A one-electron molecule with light nuclei: a lower bound from the local energy, built term by term

Particles 1, 2 and 3 move with masses 40, 40 and 1 and charges 1, 1 and −1, and their centre of mass is at rest. The distances of 1 and 2 from 3 are a and b, and from each other u. Throughout, ∇² stands for Σ∇ᵢ²/mᵢ and ∇f·∇g for Σ∇ᵢf·∇ᵢg/mᵢ, summed over the moving particles. E is the ground-state energy. In units with ħ = 1, in which the Coulomb energy of unit charges at unit distance is 1,
  H = −∇²/2 + V, with V = −1/a − 1/b + 1/u.
A large variational calculation gives E ≈ −0.558373 (computed), and the continuum starts at −20/41. The task is to prove a lower bound without a basis set.

The configurations are |a − b| ≤ u ≤ a + b. The cosines of the triangle's angles at 1, 2 and 3 are c₁ = (a² + u² − b²)/(2au), c₂ = (b² + u² − a²)/(2bu) and c = (a² + b² − u²)/(2ab). The lowest state is unique and has no nodes, so it is a function of a, b and u that is symmetric in a and b. With Δ = ∇²,
  |∇a|² = 41/40, |∇b|² = 41/40, |∇u|² = 1/20, ∇a·∇b = c, ∇a·∇u = c₁/40, ∇b·∇u = c₂/40, Δa = 41/(20a), Δb = 41/(20b), Δu = 1/(10u).

The local energy of φ = exp(−S) is
  W = Hφ/φ = V + ΔS/2 − |∇S|²/2.
For any state ψ of this form, integration by parts gives ⟨ψ|H − W|ψ⟩ = ∫|∇ψ − ψ∇φ/φ|²/2 ≥ 0, so E ≥ inf W (Barta's inequality). Here S must be finite inside the region. It may have cusps, but no kink across a surface, which would add a delta function to W. W is concave in the coefficients of S, so optimizing them is a convex problem with one constraint for each configuration, and only a few constraints are active. Adding a multiple of f to S changes W at the rate Δf/2 − ∇S·∇f. It can raise the best bound by at most its coefficient times the sum of these rates, weighted by the active constraints' Lagrange multipliers. Limits are for ε → 0⁺. Where W diverges, the constraint is that its leading coefficient is not negative, and the rates are those of that coefficient. The rates use the printed coefficients. Multipliers and optimized values are only computed. The multipliers add up to 1, apart from those where W diverges, and negligible ones are left out. “Proved” means that W ≥ the bound, with its denominators cleared, was verified rigorously for all configurations by Bernstein subdivision. Proved bounds are rounded down, and the gaps and their percentages come from the bounds and E as printed.

Start with S = α(a + b) + βu, for which
  W = (41α − 40)/(40a) + (41α − 40)/(40b) + (β + 20)/(20u) − 41α²/40 − β²/40 − α²c − αβc₁/40 − αβc₂/40.
With β = 0 and α = 0.98, E ≥ −1.95 is proved, which leaves a gap of 1.4 to the computed E.
At the optimum, the active constraints are:
  (1) a = 1/ε + 2, b = 2, u = 1/ε (particle 1 far away, in line on the same side of 3): W → −81α²/40 − β²/40 + 41α/80 − 1/2, multiplier 1
  (2) a = 2 + ε, b = ε, u = 2 (particle 2 at 3, in line on the same side of 3): εW → 41α/40 − 1, multiplier 3.4
Constraint (1) lies on a = 1/ε + b, u = 1/ε, where
  W → (41α − 40)/(40b) − 81α²/40 − β²/40.

Each new term comes from a scan of simple ones, with constants sized from the variational wave function. Every candidate in turn is added, with all the coefficients roughly optimized, and one is picked by how much of the gap it closes, with a penalty for a long Δf. The other candidates shown are sampled afterwards, favouring those that gain, but leaving out any that beat it or nearly tie. Pairs of the candidates shown are tried too, though some may be skipped. A pair is kept only if it looks clearly better than those tried that include the term picked and have no tiny coefficient. The search also tries dropping a term that it added earlier, or changing any constant in it. These tries are reported only when they are adopted.

Round 1. About 120 candidates are tried for a term γf, including these:
  f = u/(10 + a + b), Δf = 1/(10u(10 + a + b)) − (c₁ + c₂)/(20(10 + a + b)²) − 41u/(20a(10 + a + b)²) − 41u/(20b(10 + a + b)²) + u(41 + 40c)/(10(10 + a + b)³).
  f = ab/(2 + a + b + u).
  f = b²/(a + u) + a²/(b + u).
  f = ln(2 + a) + ln(2 + b), Δf = 41/(20a(2 + a)) − 41/(40(2 + a)²) + 41/(20b(2 + b)) − 41/(40(2 + b)²).
One more from the sample is left out, because its weighted sum of rates is unreliable.
With all the coefficients optimized again:
  f | rates at (1), (2) | weighted sum | best γ | bound
  u/(10 + a + b) | 0, −0.014 | −0.048 | no gain (meaning under about 1% of what is left to gain)
  ab/(2 + a + b + u) | −0.74, 0.34 | 0.42 | no gain
  b²/(a + u) + a²/(b + u) | −2.5, −1.0 | −5.9 | −0.13 | −1.38
  ln(2 + a) + ln(2 + b) | −0.40, 0.51 | 1.3 | 3.0 | −1.05
Keep ln(2 + a) + ln(2 + b), so that S = α(a + b) + βu + γ(ln(2 + a) + ln(2 + b)).
With γ = 3, β = 0.7 and α = −0.2, E ≥ −1.07 is proved, which leaves a gap of 0.51.
At the optimum, the active constraints are:
  (1) a = 2.26, b = 0.45, u = 1.81 (in line on the same side of 3): multiplier 0.9
  (2) a = 1/ε + 0.55, b = 0.55, u = 1/ε + 1.1 (particle 1 far away, in line on opposite sides of 3): W → −α²/40 − αβ/20 − αγ/102 − β²/40 − βγ/102 − 205γ²/2601 + 41α/22 + 18655γ/28611 − 20/11, multiplier 0.1
Constraint (1) lies on a = b + ℓ, u = ℓ for some ℓ, where
  W = (41α − 40)/(40b) + (β + 20)/(20ℓ) + 41γ/(40b(2 + b)) − 41γ/(80(2 + b)²) + 41γ/(40(2 + b + ℓ)(b + ℓ)) − 41γ/(80(2 + b + ℓ)²) + (41α − 40)/(40(b + ℓ)) − (β − 0.5γ/(2 + b) + 0.5γ/(2 + b + ℓ))²/40 − 81(2α + γ/(2 + b) + γ/(2 + b + ℓ))²/160.

Round 2. About 120 candidates are tried for a term δf, including these:
  f = (a − u)/(10 + a + u) + (b − u)/(10 + b + u).
  f = abu/(2 + a + b + u)².
  f = 1/(20 + a + b + u), Δf = −41/(20a(20 + a + b + u)²) − 41/(20b(20 + a + b + u)²) − 1/(10u(20 + a + b + u)²) + (42 + 40c + c₁ + c₂)/(10(20 + a + b + u)³).
  f = (b − u)/(5 + a) + (a − u)/(5 + b).
  f = ln(30 + a² + u²) + ln(30 + b² + u²), Δf = 129/(20(30 + a² + u²)) − 41a²/(10(30 + a² + u²)²) − u²/(5(30 + a² + u²)²) − auc₁/(5(30 + a² + u²)²) + 129/(20(30 + b² + u²)) − 41b²/(10(30 + b² + u²)²) − u²/(5(30 + b² + u²)²) − buc₂/(5(30 + b² + u²)²).
  f = a²/(2 + a + b + u) + b²/(2 + a + b + u).
  f = abu/(20 + a + b + u)³.
With all the coefficients optimized again:
  f | rates at (1), (2) | weighted sum | best δ | bound
  (a − u)/(10 + a + u) + (b − u)/(10 + b + u) | −0.022, 0 | −0.020 | −5.1 | −1.03
  abu/(2 + a + b + u)² | 0.038, 0.16 | 0.050 | 3.0 | −0.93
  1/(20 + a + b + u) | 0.00087, 0 | 0.00078 | 420 | −0.88
  (b − u)/(5 + a) + (a − u)/(5 + b) | −0.20, 0.26 | −0.15 | −2.9 | −0.70
  ln(30 + a² + u²) + ln(30 + b² + u²) | −0.057, 0 | −0.051 | −4.4 | −0.98
  a²/(2 + a + b + u) + b²/(2 + a + b + u) | −0.49, 0.73 | −0.37 | −1.2 | −0.75
  abu/(20 + a + b + u)³ | 0.00019, 0 | 0.00017 | 560 | −0.95
Keep (b − u)/(5 + a) + (a − u)/(5 + b), so that S = α(a + b) + βu + γ(ln(2 + a) + ln(2 + b)) + δ((b − u)/(5 + a) + (a − u)/(5 + b)).
With δ = −2.9, γ = 2.13, β = −0.3 and α = 0.491, E ≥ −0.706 is proved, which leaves a gap of 0.15.
At the optimum, the active constraints are:
  (1) a = 2.61, b = 0.59, u = 2.02 (in line on the same side of 3): multiplier 0.52
  (2) a = 24.8, b = 0.8, u = 25.6 (in line on opposite sides of 3): multiplier 0.32
  (3) a = 1/ε + 2.6, b = 2.6, u = 1/ε (particle 1 far away, in line on the same side of 3): multiplier 0.16
  (4) a = ε + ε², b = ε², u = ε (both at 3, in line on the same side of 3): ε²W → 41α/40 + 41γ/80 + 41δ/200 − 1, multiplier 0.22

Round 3. About 120 candidates are tried for a term ηf, including these:
  f = ln(5 + a + b − u), Δf = 41/(20a(5 + a + b − u)) + 41/(20b(5 + a + b − u)) − 1/(10u(5 + a + b − u)) − (42 + 40c − c₁ − c₂)/(20(5 + a + b − u)²).
  f = ln(5 + a² + u²) + ln(5 + b² + u²), Δf = 129/(20(5 + a² + u²)) − 41a²/(10(5 + a² + u²)²) − u²/(5(5 + a² + u²)²) − auc₁/(5(5 + a² + u²)²) + 129/(20(5 + b² + u²)) − 41b²/(10(5 + b² + u²)²) − u²/(5(5 + b² + u²)²) − buc₂/(5(5 + b² + u²)²).
  f = au/(a + u) + bu/(b + u).
  f = ab/(10 + a + b)², Δf = 41a/(20b(10 + a + b)²) + 41b/(20a(10 + a + b)²) + 2c/(10 + a + b)² − a(41 + 20c)/(5(10 + a + b)³) − b(41 + 20c)/(5(10 + a + b)³) + 3ab(41 + 40c)/(10(10 + a + b)⁴).
  f = u²/(1 + a + b)², Δf = 3/(10(1 + a + b)²) − 41u²/(10a(1 + a + b)³) − 41u²/(10b(1 + a + b)³) − u(c₁ + c₂)/(5(1 + a + b)³) + 3u²(41 + 40c)/(10(1 + a + b)⁴).
  f = b²/(2 + a + u)² + a²/(2 + b + u)².
  f = ln(10 + (a − b)²), Δf = 41(a − b)/(10a(10 + (a − b)²)) − 41(a − b)/(10b(10 + (a − b)²)) + (41 − 40c)/(10(10 + (a − b)²)) + (40c − 41)(a − b)²/(5(10 + (a − b)²)²).
With all the coefficients optimized again:
  f | rates at (1), (2), (3), (4) | weighted sum | best η | bound
  ln(5 + a + b − u) | −0.15, 0.26, −0.22, 0.21 | 0.016 | 0.74 | −0.697
  ln(5 + a² + u²) + ln(5 + b² + u²) | −0.16, 0.041, 0, 0 | −0.070 | −0.065 | −0.701
  au/(a + u) + bu/(b + u) | −0.24, 0.38, −1.1, 1.0 | 0.041 | no gain
  ab/(10 + a + b)² | 0.0039, 0.0017, 0, 0 | 0.0026 | 1.3 | −0.702
  u²/(1 + a + b)² | 0.23, −0.092, 0, 0 | 0.090 | 0.11 | −0.696
  b²/(2 + a + u)² + a²/(2 + b + u)² | −0.28, 0.073, 0, 0 | −0.12 | −0.29 | −0.687
  ln(10 + (a − b)²) | −0.39, 0.074, 0, 0 | −0.18 | −0.30 | −0.668
Keep ln(10 + (a − b)²), so that S = α(a + b) + βu + γ(ln(2 + a) + ln(2 + b)) + δ((b − u)/(5 + a) + (a − u)/(5 + b)) + η ln(10 + (a − b)²).
With η = −0.3, δ = −2.3, γ = 2, β = −0.4 and α = 0.436, E ≥ −0.669 is proved, which leaves a gap of 0.11.
At the optimum, the active constraints are:
  (1) a = 1.82, b = 0.69, u = 1.8 (77° apart as seen from 3): multiplier 0.83
  (2) a = 1/ε + 1.7, b = 1.7, u = 1/ε (particle 1 far away, in line on the same side of 3): multiplier 0.17

Round 4. About 110 candidates are tried for a term ζf, including these:
  f = b²/(a + u) + a²/(b + u).
  f = ln(5 + a²) + ln(5 + b²), Δf = 123/(20(5 + a²)) − 41a²/(10(5 + a²)²) + 123/(20(5 + b²)) − 41b²/(10(5 + b²)²).
  f = (b − u)³/(2 + a)² + (a − u)³/(2 + b)².
  f = ln(5 + a + b + u), Δf = 41/(20a(5 + a + b + u)) + 41/(20b(5 + a + b + u)) + 1/(10u(5 + a + b + u)) − (42 + 40c + c₁ + c₂)/(20(5 + a + b + u)²).
With all the coefficients optimized again:
  f | rates at (1), (2) | weighted sum | best ζ | bound
  b²/(a + u) + a²/(b + u) | 0.57, −1.8 | 0.17 | 0.013 | −0.666
  ln(5 + a²) + ln(5 + b²) | 0.26, −0.22 | 0.18 | 0.12 | −0.655
  (b − u)³/(2 + a)² + (a − u)³/(2 + b)² | −0.17, −4.7 | −0.94 | −0.045 | −0.647
  ln(5 + a + b + u) | 0.024, 0 | 0.020 | 1.9 | −0.638
Keep ln(5 + a + b + u), so that S = α(a + b) + βu + γ(ln(2 + a) + ln(2 + b)) + δ((b − u)/(5 + a) + (a − u)/(5 + b)) + η ln(10 + (a − b)²) + ζ ln(5 + a + b + u).
With ζ = 2, η = −0.53, δ = −2.4, γ = 1.2, β = −0.6 and α = 0.512, E ≥ −0.64 is proved, which leaves a gap of 0.082.
At the optimum, the active constraints are:
  (1) a = 1.2, b = 1.16, u = 1.94 (111° apart as seen from 3): multiplier 0.33
  (2) a = 2.86, b = 0.76, u = 2.1 (in line on the same side of 3): multiplier 0.3
  (3) a = 1/ε + 1.8, b = 1.8, u = 1/ε (particle 1 far away, in line on the same side of 3): multiplier 0.2
  (4) a = 21.785, b = 0.485, u = 22.27 (in line on opposite sides of 3): multiplier 0.17

Round 5. About 100 candidates are tried for a term κf, including these:
  f = abu/(2 + a + b + u)³.
  f = ln(0.5 + a) + ln(0.5 + b), Δf = 41/(20a(0.5 + a)) − 41/(40(0.5 + a)²) + 41/(20b(0.5 + b)) − 41/(40(0.5 + b)²).
  f = b²/(a + u) + a²/(b + u).
  f = ln(1 + a + b), Δf = 41/(20a(1 + a + b)) + 41/(20b(1 + a + b)) − (41 + 40c)/(20(1 + a + b)²).
  f = ln(5 + a²) + ln(5 + b²).
  f = (b − u)/(0.5 + a) + (a − u)/(0.5 + b).
With all the coefficients optimized again:
  f | rates at (1), (2), (3), (4) | weighted sum | best κ | bound
  abu/(2 + a + b + u)³ | −0.0031, −0.0043, 0, 0.0052 | −0.0014 | −9.9 | −0.632
  ln(0.5 + a) + ln(0.5 + b) | 0.13, −0.69, −0.33, 0.71 | −0.11 | −0.045 | −0.634
  b²/(a + u) + a²/(b + u) | 1.4, −1.9, −1.6, 1.0 | −0.26 | −0.026 | −0.633
  ln(1 + a + b) | 0.18, −0.32, 0, 0.092 | −0.021 | −0.078 | −0.637
  ln(5 + a²) + ln(5 + b²) | 0.48, −0.32, −0.21, 0.48 | 0.10 | 0.095 | −0.630
  (b − u)/(0.5 + a) + (a − u)/(0.5 + b) | 0.67, −1.3, −0.34, 2.2 | 0.14 | 0.0095 | −0.637
Keep ln(5 + a²) + ln(5 + b²), so that S = α(a + b) + βu + γ(ln(2 + a) + ln(2 + b)) + δ((b − u)/(5 + a) + (a − u)/(5 + b)) + η ln(10 + (a − b)²) + ζ ln(5 + a + b + u) + κ(ln(5 + a²) + ln(5 + b²)).
With κ = 0.1, ζ = 1.7, η = −0.55, δ = −2.3, γ = 1.23, β = −0.4 and α = 0.481, E ≥ −0.632 is proved, which leaves a gap of 0.074.
At the optimum, the active constraints are:
  (1) a = 3.51, b = 1.06, u = 2.45 (in line on the same side of 3): multiplier 0.43
  (2) a = 1.27, b = 1.21, u = 1.97 (105° apart as seen from 3): multiplier 0.35
  (3) a = 23.5, b = 0.5, u = 24 (in line on opposite sides of 3): multiplier 0.16
  (4) a = 1/ε + 2.6, b = 2.6, u = 1/ε (particle 1 far away, in line on the same side of 3): multiplier 0.06
  (5) a = ε + ε², b = ε², u = ε (both at 3, in line on the same side of 3): ε²W → 1.025α + 0.5125γ + 0.205δ + 0.205ζ − 1, multiplier 0.14

Round 6. Try other constants in the term ln(5 + a + b + u), written as ln(k + a + b + u):
  k = 1: −0.612
  k = 2: −0.615
  k = 10: −0.646
Keep k = 1, so that S = α(a + b) + βu + γ(ln(2 + a) + ln(2 + b)) + δ((b − u)/(5 + a) + (a − u)/(5 + b)) + η ln(10 + (a − b)²) + ζ ln(1 + a + b + u) + κ(ln(5 + a²) + ln(5 + b²)).
With κ = 0.33, ζ = 0.34, η = −0.54, δ = −2.14, γ = 1.5, β = −0.4 and α = 0.393, E ≥ −0.614 is proved, which leaves a gap of 0.056.
The search went further, but those steps are left out, as each gained little or was not proved.

In all, S = 0.393(a + b) − 0.4u + 1.5(ln(2 + a) + ln(2 + b)) − 2.14((b − u)/(5 + a) + (a − u)/(5 + b)) − 0.54 ln(10 + (a − b)²) + 0.34 ln(1 + a + b + u) + 0.33(ln(5 + a²) + ln(5 + b²))
gives E ≥ −0.614. The gap is 4.0% of the first one, and 79% of the binding energy. Optimized, all the terms give −0.612, and leaving out one that was added earlier would give:
  without ln(2 + a) + ln(2 + b): −1.93
  without (b − u)/(5 + a) + (a − u)/(5 + b): −0.732
  without ln(10 + (a − b)²): −0.701
  without ln(1 + a + b + u): −0.655